Handy–Bessis bounds for the potential 2/r⁴ + r² (three dimensions, ℓ = 0)

A particle in three dimensions has H = ½p² + V(r), with V = 2/r⁴ + r² and ħ = m = 1. Its angular momentum is ℓ = 0. Bound the lowest level of this sector, E₀.

Bounds, including derived ones, are rounded outwards (lower ones down, upper ones up). Widths and widening factors come from the printed numbers, and keep two significant digits.

The reduced radial function u obeys −0.5u″ + Uu = Eu, with U = V, and vanishes at the origin faster than any power. The lowest state has no node, so μₜ = ∫rᵗu dr are the moments of a positive measure. For a test function h, (H − E)h = R with
  R = −0.5h″ + (r² + 2r⁻⁴ − E)h.
At E = E₀, ∫Ru dr = 0. Taking h = rᵗ for any integer t gives
  μₜ₊₂ − Eμₜ − 0.5t(t − 1)μₜ₋₂ + 2μₜ₋₄ = 0
With μ₀ = 1, in terms of E, μ₁, μ₋₁, μ₂, μ₋₂ and μ₃,
  μ₋₄ = 0.5E − 0.5μ₂
  μ₋₅ = −0.5μ₁ + 0.25Eμ₁ + 0.5Eμ₋₁ − 0.25μ₃
  μ₋₃ = 0.5Eμ₁ − 0.5μ₃
  μ₋₆ = −0.5 + 0.75E − 0.75μ₂ + 0.5Eμ₋₂

Their Hankel matrix must be positive, also when weighted by r. Where that fails, some h has R > 0, which the integral above forbids at E₀. At E = 3,
  h = r² − 10r + 29.5 − 21r⁻¹ + 5r⁻²
  h″ = 2 − 42r⁻³ + 30r⁻⁴
  R = r⁴ − 10r³ + 26.5r² + 9r − 84.5 + 63r⁻¹ − 13r⁻² + r⁻³ + 44r⁻⁴ − 42r⁻⁵ + 10r⁻⁶
R is positive for r > 0, with minimum 0.13 at r ≈ 1.37. As h > 0 too, the local energy E + R/h exceeds E, and E₀ > 3 (Barta).
At E = 3.6,
  h = r³ − 7r² + 17r − 16.87 + 8.3r⁻¹ − 2r⁻² + 0.2r⁻³
  h″ = 6r − 14 + 16.6r⁻³ − 12r⁻⁴ + 2.4r⁻⁵
  R = r⁵ − 7r⁴ + 13.4r³ + 8.33r² − 55.9r + 65.732 − 27.68r⁻¹ − 6.8r⁻² + 24.98r⁻³ − 27.74r⁻⁴ + 15.4r⁻⁵ − 4r⁻⁶ + 0.4r⁻⁷
R is positive for r > 0, with minimum 0.019 at r ≈ 1.26. Also h > 0, so E₀ > 3.6.
At E = 4.5,
  h = r⁴ − 11r³ + 46.8r² − 97r + 104.9 − 63.75r⁻¹ + 22r⁻² − 4r⁻³ + 0.3r⁻⁴
  h″ = 12r² − 66r + 93.6 − 127.5r⁻³ + 132r⁻⁴ − 48r⁻⁵ + 6r⁻⁶
  R = r⁶ − 11r⁵ + 42.3r⁴ − 47.5r³ − 111.7r² + 405.75r − 494.85 + 260.875r⁻¹ − 5.1r⁻² − 112.25r⁻³ + 142.45r⁻⁴ − 103.5r⁻⁵ + 41r⁻⁶ − 8r⁻⁷ + 0.6r⁻⁸
R is positive for r > 0, with minimum 0.025 at r ≈ 1.95. Here h changes sign at r ≈ 0.568 and 2.68. Kept only where h < 0, so that hR < 0, the test function is a trial state of energy below E, so E₀ < 4.5.
The table has the best bounds found as more moments are used, each with an exactly checked h. Diagonalization guides the search for E. The interval's width is relative to the first excitation energy in this sector, E₁ − E₀ ≈ 3.17.

moments | matrix size | E₀ | width | seconds
r⁻⁴ to r² | 4 | ≥ 2.3 | — | 0.03
r⁻⁵ to r³ | 5 | ≥ 2.3 | — | 0.03
r⁻⁶ to r⁴ | 6 | ≥ 3.1 | — | 0.05
r⁻⁷ to r⁵ | 7 | [3.77, 10.3] | 2.1 | 0.07
r⁻⁸ to r⁶ | 8 | [3.77, 4.42] | 0.21 | 0.06
r⁻⁹ to r⁷ | 9 | [4.06, 4.42] | 0.11 | 0.07
r⁻¹¹ to r⁹ | 11 | [4.135, 4.197] | 0.020 | 0.1
r⁻¹³ to r¹¹ | 13 | [4.1794, 4.1888] | 0.0030 | 0.2
r⁻¹⁵ to r¹³ | 15 | [4.18357, 4.1847] | 3.6×10⁻⁴ | 0.2
r⁻¹⁷ to r¹⁵ | 17 | [4.18367, 4.18388] | 6.6×10⁻⁵ | 0.3
r⁻²¹ to r¹⁹ | 21 | [4.1838203, 4.1838238] | 1.1×10⁻⁶ | 0.6

With moments from r⁻¹¹ to r⁹: leaving out the matrix weighted by r widens the interval to [3.0, 111.4], by a factor of 1700.

Let E* be the lowest level for ℓ = 1. With test functions h,
  R = −0.5h″ + (r² + r⁻² + 2r⁻⁴ − E)h
  μₜ₊₂ − Eμₜ − 0.5(t + 1)(t − 2)μₜ₋₂ + 2μₜ₋₄ = 0
  μ₋₄ = 0.5E − 0.5μ₂ − 0.5μ₋₂
  μ₋₅ = −0.5μ₁ + 0.5Eμ₋₁
  μ₋₃ = 0.5Eμ₁ − 0.5μ₋₁ − 0.5μ₃
At E = 4.1,
  h = r³ − 7r² + 17r − 17 + 8.8r⁻¹ − 2.4r⁻² + 0.3r⁻³
  h″ = 6r − 14 + 17.6r⁻³ − 14.4r⁻⁴ + 3.6r⁻⁵
  R = r⁵ − 7r⁴ + 12.9r³ + 11.7r² − 62.9r + 67.3 − 16.78r⁻¹ − 21.16r⁻² + 32.77r⁻³ − 29.2r⁻⁴ + 16.1r⁻⁵ − 4.8r⁻⁶ + 0.6r⁻⁷
R is positive for r > 0, with minimum 0.029 at r ≈ 1.41. Also h > 0, so E* > 4.1.
Moments from r⁻²¹ to r¹⁹ put E* in [4.6903834, 4.6903879], and E* − E₀ in [0.5065596, 0.5065676].